The equation of state of the infinite-U Hubbard model on the Lieb ladder

Spin-½ electrons move on an infinite one-dimensional lattice with sites A, B, C, D and E in each cell, and the operators c are projected so that no site is doubly occupied. Each cell's bonds, with the far end's cell offset in brackets, are of two types:
  α: A–C, B–D, C–A(1), D–B(1)
  β: A–E, B–E
Coordination numbers are 3 for A and B, and 2 for C, D and E.

  H = −Σ_bonds t T_ij,

with T_ij = Σ_σ (c†_iσ c_jσ + h.c.) and n_i = n_i↑ + n_i↓. Here t = 1. Let e(n) be the ground-state energy per site at n electrons per site. What do bounds on it prove about the chemical potential, the charge gap at n = 2/5 and phase separation?

Bounds are rounded outwards (lower ones down, upper ones up), and the lines' intercepts down. Percentages come from the printed numbers.

Lower bounds come from Anderson's argument. In a symmetry-averaged state equivalent terms have equal means, so one cell of H − μ Σ n_i has the same mean as any cluster operator h with the same total coefficient for each type of term. That mean is at least the lowest level of h over all particle numbers. The equivalent sites are A ~ B and C ~ D. The coefficients are optimized on the sites C0 A1 B1 C1 E1, and then on A0 B0 C0 D0 E0 A1 B1 C1 D1 E1, there with T_ij and S_i·S_j allowed on further pairs (S_i the spin at i), in 6 s a point. Sites are named by position, so B1 is site B of cell 1. Upper bounds are from matrix-product states of bond dimension up to 56. The gap between the two is given relative to the energy that the upper bound gains over uncorrelated sites, filled at random. These have energy 0.

At n = 2/5, with sites numbered from 1 as listed, the coefficients on five sites, at μ = −0.53, round to
  h = −4(T_12 + T_24)/2 − 2 T_25 + 1.06 n_2 + 1.06(n_1 + n_4)/2 + 0.53 n_5.
With 0, 1, 2, … electrons the lowest levels are about 0.00, −2.679, −2.684, −2.684, −1.62, 2.65. The proved minimum gives e ≥ [−2.6838 − 0.53 × 2]/5 ≥ −0.749.

The table's other lower bounds, including all those on 10 sites, come from separate certificates that are not shown. Unless stated otherwise, what follows uses the better lower bound in each row. Each certificate holds at every density, as a line of slope μ below e(n).
n | lower bound, 5 sites | lower bound, 10 sites | upper bound | gap | the better bound's line
1/10 | −0.245 | −0.245 | −0.234 | 4.7% | −0.001 − 2.449n
1/5 | −0.490 | −0.460 | −0.428 | 7.5% | −0.115 − 1.728n
3/10 | −0.669 | −0.604 | −0.575 | 5.0% | −0.192 − 1.374n
2/5 | −0.749 | −0.700 | −0.663 | 5.6% | −0.444 − 0.641n
1/2 | −0.772 | −0.725 | −0.682 | 6.3% | −0.653 − 0.145n
3/5 | −0.749 | −0.705 | −0.664 | 6.2% | −0.984 + 0.464n
4/5 | −0.490 | −0.459 | −0.430 | 6.7% | −1.954 + 1.868n
Exactly, e(0) = 0.

Since e is convex, its slopes on either side of n lie between those of any chords to a lower and a higher density. The best chords give:
  n = 1/10: μ ≥ (−0.245 − 0)/0.1 ≥ −2.45 and μ ≤ (−0.428 + 0.245)/0.1 ≤ −1.83
  n = 1/5: μ ≥ (−0.460 + 0.234)/0.1 ≥ −2.26 and μ ≤ (−0.575 + 0.460)/0.1 ≤ −1.15
  n = 3/10: μ ≥ (−0.604 + 0.428)/0.1 ≥ −1.76 and μ ≤ (−0.663 + 0.604)/0.1 ≤ −0.59
  n = 2/5: μ ≥ (−0.700 + 0.575)/0.1 ≥ −1.25 and μ ≤ (−0.682 + 0.700)/0.1 ≤ 0.18
  n = 1/2: μ ≥ (−0.725 + 0.663)/0.1 ≥ −0.62 and μ ≤ (−0.664 + 0.725)/0.1 ≤ 0.61
  n = 3/5: μ ≥ (−0.705 + 0.663)/0.2 ≥ −0.21 and μ ≤ (−0.430 + 0.705)/0.2 ≤ 1.38
  n = 4/5: μ ≥ (−0.459 + 0.664)/0.2 ≥ 1.02
The charge gap at n = 2/5, the jump of the slope, is at most 0.18 + 1.25 = 1.43. Chords cannot show that it is positive.

If two densities coexist, e is linear between them. That rules out these pairs, and any that enclose them:
  0 and 1/5: mixed with weights 1/2 and 1/2, they have energy at least −0.230, but e(1/10) ≤ −0.234;
  1/10 and 3/10: mixed with weights 1/2 and 1/2, they have energy at least −0.425, but e(1/5) ≤ −0.428;
  1/5 and 1/2: mixed with weights 2/3 and 1/3, they have energy at least −0.549, but e(3/10) ≤ −0.575;
  3/10 and 3/5: mixed with weights 2/3 and 1/3, they have energy at least −0.638, but e(2/5) ≤ −0.663;
  1/2 and 4/5: mixed with weights 2/3 and 1/3, they have energy at least −0.637, but e(3/5) ≤ −0.664.

At a given μ the density minimizes e − μn. A line a + sn and a trial value Φ of e − μn then require a + (s − μ)n ≤ Φ.
  At μ = −1.5 the state with n = 1/5 reaches −0.128, so n ≥ (−0.128 + 0.001)/(−2.449 + 1.5) ≥ 0.13 and n ≤ (−0.128 + 0.444)/(−0.641 + 1.5) ≤ 0.37.
  At μ = −0.5 the state with n = 2/5 reaches −0.463, so n ≥ (−0.463 + 0.192)/(−1.374 + 0.5) ≥ 0.31 and n ≤ (−0.463 + 0.653)/(−0.145 + 0.5) ≤ 0.54.
  At μ = 0 the state with n = 1/2 reaches −0.682, so n ≥ (−0.682 + 0.444)/(−0.641) ≥ 0.37 and n ≤ (−0.682 + 0.984)/0.464 ≤ 0.66.
  At μ = 1 the state with n = 3/5 reaches −1.264, so n ≥ (−1.264 + 0.653)/(−0.145 − 1) ≥ 0.53 and n ≤ (−1.264 + 1.954)/(1.868 − 1) ≤ 0.80.